A moment bootstrap for the Hubbard model on the Union Jack lattice at n = 1

Spin-½ electrons move on an infinite two-dimensional lattice with sites A and B in each cell. Each cell's bonds, with the far end's cell offset in brackets, are of two types:
  α (half-diagonals): A–B, B–A(1,0), B–A(0,1), B–A(1,1), with t = 1
  β (sides): A–A(1,0), A–A(0,1), with t = 0.25
Coordination numbers are 8 for A, and 4 for B.

  H = −Σ_bonds t T_ij + Σ_sites U d_i,

with T_ij = Σ_σ (c†_iσ c_jσ + h.c.), n_i = n_i↑ + n_i↓ and d_i = n_i↑ n_i↓. Here U = 8. There is n = 1 electron per site, and e is the ground-state energy per site. Which families of operators raise the lower bound on e most?

Bounds on e are rounded outwards (lower ones down, upper ones up). Gaps and percentages come from the rounded bounds.

For any operators O_a, the matrix ⟨O_a† O_b⟩ is positive semidefinite. The expectation values (moments) of a ground state averaged over the symmetries of H obey this. So the least energy of all symmetric moments that do, and that have the given density, is a lower bound, which a sum of squares certifies. Sites are named by position, so B10 is site B of cell (1,0). The equations of motion
  [c↑(A11), H] = −[c↑(B00) + c↑(B01) + c↑(B10) + c↑(B11)] − 0.25 [c↑(A01) + c↑(A10) + c↑(A12) + c↑(A21)] + 8 n↓(A11) c↑(A11),
  [c↑(B00), H] = −[c↑(A00) + c↑(A01) + c↑(A10) + c↑(A11)] + 8 n↓(B00) c↑(B00)
suggest which O to try.

Positive density matrices on single bonds, kept throughout, give e ≥ −2.9245. At that optimum the amplitudes g = ⟨c†_i↑ c_j↑⟩ around site A have Σg² = 8 × 0.4569² ≈ 1.670, above Pauli's limit ⟨n↑⟩(1 − ⟨n↑⟩) = 0.500 × 0.500 ≈ 0.250. Operators are taken from windows: those of radius 0 to 2, counted in bonds, around the sites A00 B00 A01 hold 3, 14 and 34 sites. Taking as O every c_i and c†_i in the largest window gives −1.5234. That optimum has Σg² = 4 × 0.205² + 4 × 0.061² ≈ 0.183. The site is empty, spin up, spin down or doubly occupied with probabilities 0.0235, 0.4780, 0.4780 and 0.0205, for which Cauchy–Schwarz allows 0.4780(√0.0235 + √0.0205)² ≈ 0.042, so no state has these moments. Adding b_iσ = (2n_i,−σ − 1)c_iσ gives −0.7503. With windows of radius 0, 1 and 2 this bound is −1.6469, −0.7657 and −0.7503.

Upper bounds come from trial states. Uncorrelated sites, filled at random so as to minimize just the on-site terms, have energy 0. A Hartree–Fock state (local spins up to 0.45, hardly any net spin) gives e ≤ −0.4672. Separate strips holding 7/9 of the bonds, in matrix-product states of bond dimension 120, give e ≤ −0.4576. A gap is the distance from a lower bound to −0.4672, relative to the energy 0.4672 gained over the uncorrelated sites.

Each round now tries every remaining family and keeps the best. One-site operators fill the window of radius 1, and the others that of radius 0, which has 3 bonds. Here a pair i, j is a bond; a triple i, j, k is any three connected sites; ñ_i = n_i − 1; S is the spin. Adjoints and all spin components are included. The 4-site ρ is the density matrix of the sites B00 A01 B01 A11. A ground state also has ⟨[H, O]⟩ = 0, which is tried for number-conserving O of low degree whose equation needs no new moments. Each entry is the rise of the rounded lower bound, in percent of the distance 0.2831 from −0.7503 to the upper bound, and 0 stands for anything under 0.05.
family | new moments at first | round 1 | round 2 | round 3 | round 4 | round 5 | round 6
{n_i, n_i², S_i, c†_i c_j} | 88 | 0 | 0.1 | 0 | 0 | 0 | 0
{c_i c_i, c_i c_j} | 28 | 0 | 0 | 0 | 0 | 0 | 0
ñ_i c_j | 121 | 1.1 | 1.6 | 0.4 | 0.6 | 0.8 | kept
S_i c_j | 122 | 15.6 | kept | kept | kept | kept | kept
c†_i c_j c_j | 124 | 0.8 | 1.6 | 0.6 | 0.7 | kept | kept
S_i S_j | 2 | 0 | 0 | 0 | 0 | 0 | 0
S_i b_j | 122 | 14.0 | 10.9 | kept | kept | kept | kept
c†_i c_j c_k | 196 | 0.3 | 0.3 | 0.2 | 0.1 | 0.1 | 0.1
c_i c_j c_k | 3 | 0 | 0 | 0 | 0 | 0 | 0
4-site ρ | 283 | 0 | 1.5 | 1.1 | kept | kept | kept
⟨[H, O]⟩ = 0 | 0 | 0 | 0.1 | 0 | 0 | 0 | 0.8
Once S_i c_j is in, the gain from 4-site ρ grows from 0% to 1.5%. Once ñ_i c_j is in, the gain from ⟨[H, O]⟩ = 0 grows from 0% to 0.8%. Most of what ñ_i c_j offered in round 2 is also supplied by S_i b_j.

In the ladder each row adds to those above it. The last columns are some uncertified means at one optimum. Sums and limits use their unrounded values.
added | moments | largest matrix | seconds for this solve alone | lower bound | gap | d_i on A | d_i on B | T_ij on α | T_ij on β | S_i·S_j on β | Σg² | its Cauchy–Schwarz limit
bonds only | 22 | 4 | <0.1 | −2.9245 | 526% | 0.148 | 0.148 | 1.828 | 1.828 | −0.527 | 1.670 | 0.209
c_i | 50 | 34 | <0.1 | −1.5234 | 226% | 0.020 | 0.023 | 0.819 | 0.244 | −0.396 | 0.183 | 0.042
b_i | 114 | 68 | 0.2 | −0.7503 | 61% | 0.057 | 0.056 | 0.584 | 0.137 | −0.269 | 0.090 | 0.103
S_i c_j | 236 | 74 | 0.2 | −0.7061 | 51% | 0.060 | 0.058 | 0.575 | 0.120 | 0.065 | 0.086 | 0.105
S_i b_j | 351 | 80 | 0.3 | −0.6753 | 45% | 0.066 | 0.061 | 0.578 | 0.101 | 0.062 | 0.086 | 0.112
4-site ρ | 609 | 80 | 0.7 | −0.6723 | 44% | 0.066 | 0.061 | 0.577 | 0.097 | 0.072 | 0.086 | 0.112
c†_i c_j c_j | 718 | 86 | 1 | −0.6702 | 43% | 0.065 | 0.061 | 0.575 | 0.098 | 0.073 | 0.085 | 0.111
ñ_i c_j | 827 | 92 | 2 | −0.6679 | 43% | 0.065 | 0.061 | 0.573 | 0.097 | 0.075 | 0.085 | 0.111
⟨[H, O]⟩ = 0 | 827 | 92 | 1 | −0.6655 | 42% | 0.061 | 0.058 | 0.560 | 0.088 | 0.081 | 0.080 | 0.106
all the others at once | 1099 | 98 | 2 | −0.6646 | 42% | 0.061 | 0.057 | 0.557 | 0.088 | 0.079 | 0.080 | 0.105
A spin with eight neighbours has Σ_j S_i·S_j ≥ −2.5. In the row 'b_i', site A holds a spin with probability 0.884, which allows −2.210, yet the sum is −2.941. The later rows respect this to 0.01 at that site.

From the bound −0.6655 after round 6, leaving out c_i costs 0.3179; b_i costs 0.2895; S_i c_j costs 0.0353; S_i b_j costs 0.0194; c†_i c_j c_j costs 0.0050; ñ_i c_j costs 0.0047; 4-site ρ costs 0.0039; ⟨[H, O]⟩ = 0 costs 0.0024.

The gap 0.1974 of the best bound splits among the terms of H by the difference of their uncertified means:
term | coefficient per site | mean in the bound | in the best trial state | part of the gap
d_i on A | 4 | 0.0608 | 0.0546 | −0.025
d_i on B | 4 | 0.0574 | 0.0476 | −0.039
T_ij on α bonds | −2 | 0.5575 | 0.4365 | 0.242
T_ij on β bonds | −0.25 | 0.0880 | 0.0115 | 0.019

Result: −0.6646 ≤ e ≤ −0.4672, a gap of 42%.